Quantum bond vibrations in a C₂₁H₁₅ skeleton with two six-membered rings, one seven-membered ring and one eight-membered ring

In a Su–Schrieffer–Heeger model without Coulomb terms, 21 π electrons in all, each of spin ½, move on 21 carbon atoms, bonded along 1–2–3–4–5–6–7–8–9–10–11–12–1, 4–9, 6–16–15–14–13–7, 14–21–20–19–18–17–15. The one-electron matrix h has −t on each of the 24 bonds, and each t is the coordinate of its own untruncated oscillator, with the potential (t − 1)²/κ and the quantum ω. In units of an unstrained bond's hopping, κ = 0.4 and ω = 0.1. Enclose the ground energy E, counted from the free oscillators' zero-point energy.

Bounds are rounded outwards (lower ones down, upper ones up), and both terms of a bond's energy are rounded so as to lower it. The tables' gaps come from the printed numbers.

At t = 1, det(x + h) = (x² − 2)(x⁸ + 4x⁷ − x⁶ − 17x⁵ − 6x⁴ + 20x³ + 6x² − 5x − 1)(x¹¹ − 4x¹⁰ − 5x⁹ + 33x⁸ − 96x⁶ + 28x⁵ + 117x⁴ − 33x³ − 52x² + 4x + 2). The occupied Hückel levels are −2.457, −2.175, −1.835, −1.563, −1.562, −1.414, −1.249, −1.067, −0.547, −0.235, 0.174, the last singly, which before rounding give −28.032. A Lewis structure that doubles 1–12, 3–4, 5–6, 7–13, 8–9, 10–11, 14–21, 15–16, 17–18, 19–20, at t = 1.4, gives E ≤ −10·2.4 = −24.

At any geometry the electrons' energy is at least −tr|X|, with X = h − μ, and tr|X| ≤ tr(A + XA⁻¹X)/2 for every matrix A > 0. That is quadratic in the t's, so H lies above a set of softened harmonic oscillators. For μ = 0 and a diagonal A, each atom adds −A/2. A bond gains −ct², with c the mean of 1/A on its two atoms, and its ground energy is −c/(1 − κc) + (ω/2)(√(1 − κc) − 1).
A = 1.9, as in McClelland's bound, gives E ≥ −21·0.95 − 24(0.6667 + 0.0056) = −36.0852. Better, take A = 1.8 on the 15 atoms with two bonds and 2.2 on the six atoms with three bonds:
nine bonds of type 2–2: c = 5/9, 1 − κc = 7/9, energy −0.7143 − 0.006
twelve bonds of type 2–3: c = 50/99, 1 − κc = 79/99, energy −0.633 − 0.0054
three bonds of type 3–3: c = 5/11, 1 − κc = 9/11, energy −0.5556 − 0.0048
So E ≥ −(15·1.8 + 6·2.2)/2 − 9·0.7203 − 12·0.6384 − 3·0.5604 = −35.9247.

From above, relaxing the bonds to t = 1 + κp, with p the bond order, moves the levels to −3.01, −2.66, −2.28, −1.95, −1.94, −1.77, −1.50, −1.34, −0.70, −0.40, 0.19, at an elastic cost of 3.442. From the unrounded levels, that determinant gives E ≤ −31.447, and mixing in states with one phonon and one electron–hole pair gives E ≤ −31.504 (30 ms). The tables give upper minus lower bound relative to the upper bound's gain over Hückel, here 3.472. The choice A = |X|, with μ at the Fermi level, makes the inequality exact at one geometry, but here μ lies on the half-filled level, so |X| is singular. The first two rows are worked above, and the last bound is a separate certificate with a full matrix A.
A | E ≥ | gap
a number | −36.0852 | 132%
by number of bonds | −35.9247 | 127%
optimized (20 ms) | −31.850 | 10%

The optimized A leaves frequencies of 0.53 to 0.90 times ω. Against the determinant it loses 0.403, 28% of that in the potential's minimum and 72% in zero-point energy, while the phonon admixture gains 0.057. Uncertified:
bonds | relaxed t | mean t in the lower bound
1–2, 11–12 | 1.17 | 1.19
1–12 | 1.33 | 1.30
2–3, 10–11 | 1.33 | 1.31
3–4, 9–10 | 1.15 | 1.17
4–5, 8–9, 17–18, 20–21 | 1.28 | 1.28
4–9, 14–15 | 1.19 | 1.18
5–6, 7–8 | 1.21 | 1.21
6–7 | 1.20 | 1.19
6–16, 7–13 | 1.23 | 1.23
13–14, 15–16 | 1.26 | 1.25
14–21, 15–17 | 1.19 | 1.20
18–19, 19–20 | 1.24 | 1.24

one change | range of relaxed t | E ≥, optimized A | E ≤ | gap
ω = 0.03 | as above | −31.625 | −31.465 | 4.7%
ω = 0.3 | as above | −32.364 | −31.598 | 21%
ω = 0.5 | as above | −32.814 | −31.674 | 31%
ω = 1 | as above | −33.825 | −31.821 | 53%
κ = 0.1 | 1.04 to 1.08 | −29.045 | −28.898 | 17%
κ = 0.2 | 1.08 to 1.16 | −29.989 | −29.765 | 13%
κ = 0.3 | 1.12 to 1.25 | −30.922 | −30.634 | 11%
κ = 1.2 | 1.37 to 2.08 | −39.289 | −38.545 | 7.1%
κ = 1.5 | 1.43 to 2.37 | −42.121 | −41.221 | 6.8%